Bounding H² instead of H: ten Majorana fermions with eight couplings

The γᵢ are Hermitian, with γᵢγⱼ + γⱼγᵢ = 2δᵢⱼ, and act on 32 states, of both fermion parities. A string is a Hermitian product such as iγ₁γ₂, and squares to 1. Enclose the lowest eigenvalue E₀ of
  (a) H = 2iγ₃γ₄ + 2γ₁γ₂γ₅γ₇ − 2γ₁γ₂γ₈γ₉ + 2γ₁γ₄γ₅γ₈ + γ₁γ₄γ₆γ₁₀ − γ₂γ₃γ₅γ₆ − 2γ₂γ₃γ₈γ₉ + 2γ₂γ₆γ₇γ₁₀
  (b) H = −iγ₃γ₄ + γ₁γ₂γ₅γ₇ − 2γ₁γ₂γ₈γ₉ − γ₁γ₄γ₅γ₈ − 2γ₁γ₄γ₆γ₁₀ + γ₂γ₃γ₅γ₆ − γ₂γ₃γ₈γ₉ − γ₂γ₆γ₇γ₁₀

Bounds are rounded outwards (lower ones down, upper ones up). Percentages come from the rounded numbers as printed.

(a) A sum Σ aP of mutually anticommuting strings squares to Σ a², so it is at least −√(Σ a²). Splitting the terms into such groups,
  2iγ₃γ₄ − γ₂γ₃γ₅γ₆ + 2γ₁γ₄γ₅γ₈ ≥ −√(4 + 1 + 4) = −3
  2γ₁γ₂γ₅γ₇ + γ₁γ₄γ₆γ₁₀ ≥ −√(4 + 1) = −√5
  −2γ₁γ₂γ₈γ₉ − 2γ₂γ₃γ₈γ₉ + 2γ₂γ₆γ₇γ₁₀ ≥ −√(4 + 4 + 4) = −2√3
and E₀ ≥ −3 − 2√3 − √5 ≥ −8.7002.

In H², only commuting pairs leave cross terms:
  2(2iγ₃γ₄)(2γ₁γ₂γ₅γ₇) = 8iγ₁γ₂γ₃γ₄γ₅γ₇
  2(2iγ₃γ₄)(−2γ₁γ₂γ₈γ₉) = −8iγ₁γ₂γ₃γ₄γ₈γ₉
  2(2iγ₃γ₄)(2γ₂γ₆γ₇γ₁₀) = 8iγ₂γ₃γ₄γ₆γ₇γ₁₀
  2(2γ₁γ₂γ₅γ₇)(−2γ₁γ₂γ₈γ₉) = 8γ₅γ₇γ₈γ₉
  2(2γ₁γ₂γ₅γ₇)(2γ₁γ₄γ₅γ₈) = 8γ₂γ₄γ₇γ₈
  2(2γ₁γ₂γ₅γ₇)(−γ₂γ₃γ₅γ₆) = −4γ₁γ₃γ₆γ₇
  2(2γ₁γ₂γ₅γ₇)(2γ₂γ₆γ₇γ₁₀) = −8γ₁γ₅γ₆γ₁₀
  2(−2γ₁γ₂γ₈γ₉)(2γ₁γ₄γ₅γ₈) = −8γ₂γ₄γ₅γ₉
  2(2γ₁γ₄γ₅γ₈)(γ₁γ₄γ₆γ₁₀) = 4γ₅γ₆γ₈γ₁₀
  2(2γ₁γ₄γ₅γ₈)(2γ₂γ₆γ₇γ₁₀) = −8γ₁γ₂γ₄γ₅γ₆γ₇γ₈γ₁₀
  2(γ₁γ₄γ₆γ₁₀)(−2γ₂γ₃γ₈γ₉) = −4γ₁γ₂γ₃γ₄γ₆γ₈γ₉γ₁₀
  2(γ₁γ₄γ₆γ₁₀)(2γ₂γ₆γ₇γ₁₀) = −4γ₁γ₂γ₄γ₇
  2(−γ₂γ₃γ₅γ₆)(−2γ₂γ₃γ₈γ₉) = −4γ₅γ₆γ₈γ₉
  2(−γ₂γ₃γ₅γ₆)(2γ₂γ₆γ₇γ₁₀) = 4γ₃γ₅γ₇γ₁₀
So H² = 26 + 8iγ₁γ₂γ₃γ₄γ₅γ₇ − 8iγ₁γ₂γ₃γ₄γ₈γ₉ + 8iγ₂γ₃γ₄γ₆γ₇γ₁₀ + 8γ₅γ₇γ₈γ₉ + 8γ₂γ₄γ₇γ₈ − 4γ₁γ₃γ₆γ₇ − 8γ₁γ₅γ₆γ₁₀ − 8γ₂γ₄γ₅γ₉ + 4γ₅γ₆γ₈γ₁₀ − 8γ₁γ₂γ₄γ₅γ₆γ₇γ₈γ₁₀ − 4γ₁γ₂γ₃γ₄γ₆γ₈γ₉γ₁₀ − 4γ₁γ₂γ₄γ₇ − 4γ₅γ₆γ₈γ₉ + 4γ₃γ₅γ₇γ₁₀.

Grouping again,
  −4γ₁γ₂γ₄γ₇ − 4γ₁γ₂γ₃γ₄γ₆γ₈γ₉γ₁₀ ≤ √(16 + 16) = 4√2
  8iγ₁γ₂γ₃γ₄γ₅γ₇ + 8γ₂γ₄γ₇γ₈ + 4γ₃γ₅γ₇γ₁₀ ≤ √(64 + 64 + 16) = 12
  −4γ₁γ₃γ₆γ₇ − 4γ₅γ₆γ₈γ₉ + 8γ₅γ₇γ₈γ₉ + 8iγ₂γ₃γ₄γ₆γ₇γ₁₀ − 8γ₁γ₂γ₄γ₅γ₆γ₇γ₈γ₁₀ ≤ √(16 + 16 + 64 + 64 + 64) = 4√14
  −8γ₂γ₄γ₅γ₉ − 8iγ₁γ₂γ₃γ₄γ₈γ₉ − 8γ₁γ₅γ₆γ₁₀ + 4γ₅γ₆γ₈γ₁₀ ≤ √(64 + 64 + 64 + 16) = 4√13
Thus H² ≤ 38 + 4√2 + 4√13 + 4√14 and E₀ ≥ −8.5467.

For an upper bound, start from the uniform mixture with iγ₃γ₄ = γ₁γ₂γ₅γ₇ = γ₂γ₆γ₇γ₁₀ = −1. With c = cos θ and s = sin θ, U = exp(iθG/2) has U†PU = cP + i·sPG if P anticommutes with G. Apply U in turn for
  G = γ₁γ₃γ₅γ₈, c₁ = 21/29, s₁ = −20/29
  G = iγ₁γ₆γ₇γ₈γ₉γ₁₀, c₂ = 21/29, s₂ = 20/29
  G = iγ₁γ₃γ₅γ₇γ₈γ₉, c₃ = 24/25, s₃ = −7/25
Only products of the fixed strings have nonzero means in the starting state, so ⟨iγ₃γ₄⟩ = −c₁c₃ = −504/725, ⟨γ₁γ₂γ₅γ₇⟩ = −c₃ = −24/25, ⟨γ₁γ₂γ₈γ₉⟩ = s₂c₃ = 96/145, ⟨γ₁γ₄γ₅γ₈⟩ = s₁c₃ = −96/145, ⟨γ₁γ₄γ₆γ₁₀⟩ = ⟨γ₂γ₃γ₅γ₆⟩ = 0, ⟨γ₂γ₃γ₈γ₉⟩ = −s₃ = 7/25, ⟨γ₂γ₆γ₇γ₁₀⟩ = −c₂c₃ = −504/725. This gives ⟨H⟩ = 2·(−504/725) + 2·(−24/25) − 2·(96/145) + 2·(−96/145) − 2·(7/25) + 2·(−504/725) = −5734/725 ≤ −7.9089.

Hence −8.5467 ≤ E₀ ≤ −7.9089, a gap of 8.1% of the trial energy's depth below the spectrum's mean (at 0). Numerically (uncertified) E₀ ≈ −8.3022, so the upper bound has 62% of the slack.

(b) Grouping the terms,
  −iγ₃γ₄ − γ₁γ₄γ₅γ₈ − γ₂γ₃γ₈γ₉ ≥ −√(1 + 1 + 1) = −√3
  γ₂γ₃γ₅γ₆ − 2γ₁γ₂γ₈γ₉ − 2γ₁γ₄γ₆γ₁₀ ≥ −√(1 + 4 + 4) = −3
  γ₁γ₂γ₅γ₇ − γ₂γ₆γ₇γ₁₀ ≥ −2 (term by term)
and E₀ ≥ −5 − √3 ≥ −6.7321.

The cross terms are
  2(−iγ₃γ₄)(γ₁γ₂γ₅γ₇) = −2iγ₁γ₂γ₃γ₄γ₅γ₇
  2(−iγ₃γ₄)(−2γ₁γ₂γ₈γ₉) = 4iγ₁γ₂γ₃γ₄γ₈γ₉
  2(−iγ₃γ₄)(−γ₂γ₆γ₇γ₁₀) = 2iγ₂γ₃γ₄γ₆γ₇γ₁₀
  2(γ₁γ₂γ₅γ₇)(−2γ₁γ₂γ₈γ₉) = 4γ₅γ₇γ₈γ₉
  2(γ₁γ₂γ₅γ₇)(−γ₁γ₄γ₅γ₈) = −2γ₂γ₄γ₇γ₈
  2(γ₁γ₂γ₅γ₇)(γ₂γ₃γ₅γ₆) = 2γ₁γ₃γ₆γ₇
  2(γ₁γ₂γ₅γ₇)(−γ₂γ₆γ₇γ₁₀) = 2γ₁γ₅γ₆γ₁₀
  2(−2γ₁γ₂γ₈γ₉)(−γ₁γ₄γ₅γ₈) = 4γ₂γ₄γ₅γ₉
  2(−γ₁γ₄γ₅γ₈)(−2γ₁γ₄γ₆γ₁₀) = 4γ₅γ₆γ₈γ₁₀
  2(−γ₁γ₄γ₅γ₈)(−γ₂γ₆γ₇γ₁₀) = −2γ₁γ₂γ₄γ₅γ₆γ₇γ₈γ₁₀
  2(−2γ₁γ₄γ₆γ₁₀)(−γ₂γ₃γ₈γ₉) = 4γ₁γ₂γ₃γ₄γ₆γ₈γ₉γ₁₀
  2(−2γ₁γ₄γ₆γ₁₀)(−γ₂γ₆γ₇γ₁₀) = −4γ₁γ₂γ₄γ₇
  2(γ₂γ₃γ₅γ₆)(−γ₂γ₃γ₈γ₉) = 2γ₅γ₆γ₈γ₉
  2(γ₂γ₃γ₅γ₆)(−γ₂γ₆γ₇γ₁₀) = 2γ₃γ₅γ₇γ₁₀
So H² = 14 − 2iγ₁γ₂γ₃γ₄γ₅γ₇ + 4iγ₁γ₂γ₃γ₄γ₈γ₉ + 2iγ₂γ₃γ₄γ₆γ₇γ₁₀ + 4γ₅γ₇γ₈γ₉ − 2γ₂γ₄γ₇γ₈ + 2γ₁γ₃γ₆γ₇ + 2γ₁γ₅γ₆γ₁₀ + 4γ₂γ₄γ₅γ₉ + 4γ₅γ₆γ₈γ₁₀ − 2γ₁γ₂γ₄γ₅γ₆γ₇γ₈γ₁₀ + 4γ₁γ₂γ₃γ₄γ₆γ₈γ₉γ₁₀ − 4γ₁γ₂γ₄γ₇ + 2γ₅γ₆γ₈γ₉ + 2γ₃γ₅γ₇γ₁₀.

Grouping again,
  −4γ₁γ₂γ₄γ₇ − 2γ₂γ₄γ₇γ₈ + 4iγ₁γ₂γ₃γ₄γ₈γ₉ + 2γ₃γ₅γ₇γ₁₀ + 2iγ₂γ₃γ₄γ₆γ₇γ₁₀ ≤ √(16 + 4 + 16 + 4 + 4) = 2√11
  2γ₁γ₃γ₆γ₇ + 2γ₅γ₆γ₈γ₉ + 4γ₅γ₇γ₈γ₉ − 2γ₁γ₂γ₄γ₅γ₆γ₇γ₈γ₁₀ ≤ √(4 + 4 + 16 + 4) = 2√7
  4γ₂γ₄γ₅γ₉ + 2γ₁γ₅γ₆γ₁₀ + 4γ₅γ₆γ₈γ₁₀ + 4γ₁γ₂γ₃γ₄γ₆γ₈γ₉γ₁₀ ≤ √(16 + 4 + 16 + 16) = 2√13
  −2iγ₁γ₂γ₃γ₄γ₅γ₇ ≤ 2
Thus H² ≤ 16 + 2√7 + 2√11 + 2√13 and E₀ ≥ −5.9276.

For an upper bound, start from the uniform mixture with γ₁γ₄γ₅γ₈ = γ₁γ₄γ₆γ₁₀ = γ₂γ₆γ₇γ₁₀ = 1. Apply U in turn for
  G = iγ₁γ₆γ₇γ₈γ₉γ₁₀, c₁ = 4/5, s₁ = −3/5
  G = γ₁γ₃γ₅γ₈, c₂ = 12/13, s₂ = 5/13
  G = iγ₃γ₆γ₇γ₈γ₉γ₁₀, c₃ = 12/13, s₃ = 5/13
  G = iγ₁γ₂γ₃γ₄γ₅γ₁₀, c₄ = 24/25, s₄ = 7/25
Then ⟨iγ₃γ₄⟩ = s₂c₃ = 60/169, ⟨γ₁γ₂γ₅γ₇⟩ = 0, ⟨γ₁γ₂γ₈γ₉⟩ = −s₁ = 3/5, ⟨γ₁γ₄γ₅γ₈⟩ = c₂c₃c₄ = 3456/4225, ⟨γ₁γ₄γ₆γ₁₀⟩ = c₁c₂c₄ = 1152/1625, ⟨γ₂γ₃γ₅γ₆⟩ = −c₁c₂s₄ = −336/1625, ⟨γ₂γ₃γ₈γ₉⟩ = c₁s₃ = 4/13, ⟨γ₂γ₆γ₇γ₁₀⟩ = c₁c₃ = 48/65. This gives ⟨H⟩ = −60/169 − 2·(3/5) − 3456/4225 − 2·(1152/1625) − 336/1625 − 4/13 − 48/65 = −4262/845 ≤ −5.0437.

Hence −5.9276 ≤ E₀ ≤ −5.0437, a gap of 18% of the trial energy's depth below the spectrum's mean (at 0). Numerically E₀ ≈ −5.7435, so the upper bound has 79% of the slack.